A one-dimensional cluster ABCD with contact forces

The real line holds one particle A of mass 1, one particle B of mass 1, one particle C of mass 9 and one particle D of mass 9. H = Σpᵢ²/2mᵢ + Σgᵢⱼδ(xᵢ − xⱼ) over six pairs (ħ = 1), where g(AB) = −4, g(AC) = −3, g(AD) = −1, g(BC) = 2, g(BD) = −1 and g(CD) = 0. Is ABCD stable, and where is the bottom E of its spectrum?

Decimal bounds, including those on the margin of stability, are rounded outwards (lower ones down, upper ones up). Percentages come from the printed bounds.

A pair of reduced mass μ has the cusp exp(−κ|x|), with κ = −μg: κ(AB) = 4 × 1/2 = 2, κ(AC) = 3 × 9/10 = 27/10, κ(AD) = 1 × 9/10 = 9/10, κ(BC) = −2 × 9/10 = −9/5, κ(BD) = 1 × 9/10 = 9/10 and κ(CD) = 0 × 9/2 = 0. So AB is bound at −½ × 2 × 4 = −4, AC is bound at −½ × 27/10 × 3 = −81/20, AD is bound at −½ × 9/10 × 1 = −9/20 and BD is bound at −½ × 9/10 × 1 = −9/20.

Hall–Post: the internal kinetic energy is the sum of the pairs' relative ones with weights (mᵢ + mⱼ)/20, and each weight divides that pair's energy. Dropping the BC repulsion leaves E ≥ −4/(1/10) − (81/20)/(1/2) − (9/20)/(1/2) − (9/20)/(1/2) = −499/10 = −49.9000.

Barta: E is at least the least Hψ/ψ of any positive ψ. The product ψ of the six cusps cancels every δ, and decays in each gap at the rate a = Σκ of the pairs spanning it. With vᵢ = −∂ᵢ ln ψ/mᵢ, the twelve orderings up to reflection have
ordering | a | v | Hψ/ψ = −Σ½mv² | probability
ABCD | 28/5, 27/10, 9/5 | −28/5, 29/10, 1/10, 1/5 | −2011/100 | 0.0138
ABDC | 28/5, 27/10, 9/10 | −28/5, 29/10, 1/5, 1/10 | −2011/100 | 0.0277
ACBD | 28/5, 11/10, 9/5 | −28/5, 1/2, −7/10, 1/5 | −1723/100 | 0.0340
ACDB | 28/5, 11/10, 11/10 | −28/5, 1/2, 0, 11/10 | −1741/100 | 0.0556
ADBC | 28/5, 28/5, 9/10 | −28/5, 0, 47/10, 1/10 | −2677/100 | 0.0134
ADCB | 28/5, 28/5, 11/10 | −28/5, 0, 1/2, 11/10 | −1741/100 | 0.0109
BACD | 11/10, 27/10, 9/5 | −11/10, −8/5, 1/10, 1/5 | −211/100 | 0.0705
BADC | 11/10, 27/10, 9/10 | −11/10, −8/5, 1/5, 1/10 | −211/100 | 0.1410
BCAD | 11/10, 28/5, 9/5 | −11/10, −1/2, 19/5, 1/5 | −913/100 | 0.0340
BDAC | 11/10, 11/10, 9/10 | −11/10, 0, 1/5, 1/10 | −67/100 | 0.3461
CABD | 9/10, 11/10, 9/5 | −1/10, −1/5, −7/10, 1/5 | −49/100 | 0.2115
CBAD | 9/10, 28/5, 9/5 | −1/10, −47/10, 19/5, 1/5 | −1849/100 | 0.0415
The least value, in ADBC, proves E ≥ −2677/100 = −26.7700. The probabilities go as 1/Πa, and averaging with their unrounded values gives E ≤ −4.7971.

The v need not be a gradient. Squaring ∂ᵢ + mᵢvᵢ proves E ≥ −max Σ½mv² whenever the separation speeds of two neighbours, before and after their exchange, add up to at least −2g: 8 for AB, 6 for AC, 2 for AD, −4 for BC, 2 for BD and 0 for CD. The optimum rounds to this, with v reversed and negated in mirror images.
ordering | v | Σ½mv²
ABCD | −3.79, 2.52, −0.06, 0.21 | 10.5719
ABDC | −4.28, 1.42, 0.29, 0.02 | 10.54765
ACBD | −4.26, 0.46, −0.96, 0.12 | 10.5516
ACDB | −4.3, 0.45, −0.06, 0.86 | 10.54225
ADBC | −3.34, 0.02, 3.15, 0 | 10.54085
ADCB | −4.35, −0.01, 0.5, 0.01 | 10.58675
BACD | −3.74, −2.05, 0.07, 0.57 | 10.57915
BADC | −3.95, −1.65, 0.56, 0.06 | 10.5899
BCAD | −1.07, −0.88, 3, 0.66 | 10.51745
BDAC | −3.87, −0.28, −0.49, 0.76 | 10.5605
CABD | −1.06, 0.22, 2.37, 0.78 | 10.62665
CBAD | −0.01, −4.2, 1.65, 0.29 | 10.56015
In ACDB, for instance, AC has 4.75 + 1.25 = 6 with CADB, CD has −0.51 + 0.51 = 0 with ADCB and DB has 0.92 + 1.08 = 2 with ACBD. Hence E ≥ −10.62665.

For an upper bound, let the rate in a gap depend freely on the two groups that it separates: a = 4.6 for A–BCD, 2.4 for B–ACD, 3.6 for C–ABD, 3.5 for D–ABC, 3.8 for AB–CD, 3.6 for AC–BD and 6.6 for AD–BC.
ordering | probability, rounded to sum to 1 | v | Σ½mv² | contacts Σga
ABCD | 0.0671 | −4.6, 0.8, 1/30, 7/18 | 11.59 | −18.4 + 7.6 = −10.8
ABDC | 0.0652 | −4.6, 0.8, 1/45, 0.4 | 11.62 | −18.4 − 3.8 = −22.2
ACBD | 0.0708 | −4.6, 1/9, 0.1, 7/18 | 11.32 | −13.8 + 7.2 − 3.5 = −10.1
ACDB | 0.1033 | −4.6, 1/9, 2/15, 2.4 | 13.60 | −13.8 − 2.4 = −16.2
ADBC | 0.0376 | −4.6, −2/9, 3, 0.4 | 16.02 | −4.6 − 6.6 + 7.2 = −4
ADCB | 0.0563 | −4.6, −2/9, 7/15, 2.4 | 14.66 | −4.6 + 4.8 = 0.2
BACD | 0.1286 | −2.4, −1.4, 1/30, 7/18 | 4.546 | −9.6 − 11.4 = −21
BADC | 0.1251 | −2.4, −1.4, 1/45, 0.4 | 4.582 | −9.6 − 3.8 = −13.4
BCAD | 0.0741 | −2.4, −7/15, 3.1, 7/18 | 9.346 | 4.8 − 19.8 − 3.5 = −18.5
BDAC | 0.1320 | −2.4, −2/15, 0, 0.4 | 3.680 | −2.4 − 3.6 − 10.8 = −16.8
CABD | 0.0905 | −0.4, 0, 0.1, 7/18 | 1.406 | −10.8 − 14.4 − 3.5 = −28.7
CBAD | 0.0494 | −0.4, −3, 3.1, 7/18 | 10.71 | 7.2 − 26.4 − 3.5 = −22.7
The unrounded entries give E ≤ −8.2223, and sums of 3, 8 and 24 such functions give −8.3957, −8.5816 and −8.7144 (1.2 s).

Against E ≤ −8.7144, relative gaps are 473% for Hall–Post, 207% for Barta and 21% for the unrounded v, whose bound is −10.5605 (30 ms). Dropping the BC repulsion lowers that to −12.233. Uncertified, the optimum's multipliers (and the trial state) give probability 0.013 (0.123) to BACD, 0.173 (0.120) to ACDB and 0.109 (0.119) to BDAC, the trial state's three likeliest orderings, while ⟨δ⟩ is 2.21 (1.95) for AB, 2.80 (2.69) for AC, 2.18 (1.90) for AD, 0.05 (0.98) for BC, 1.79 (1.61) for BD and 0.29 (1.86) for CD.

The same bound on the fragments gives thresholds of at least −8.1479 for D + ABC, at least −5.9783 for C + ABD, at least −5.3927 for B + ACD, −9/2 for AC + BD, −4 for AB + CD, at least −0.4501 for A + BCD and −9/20 for AD + BC. So ABCD is stable, by at least 0.5665, or about 6.5% of |E|.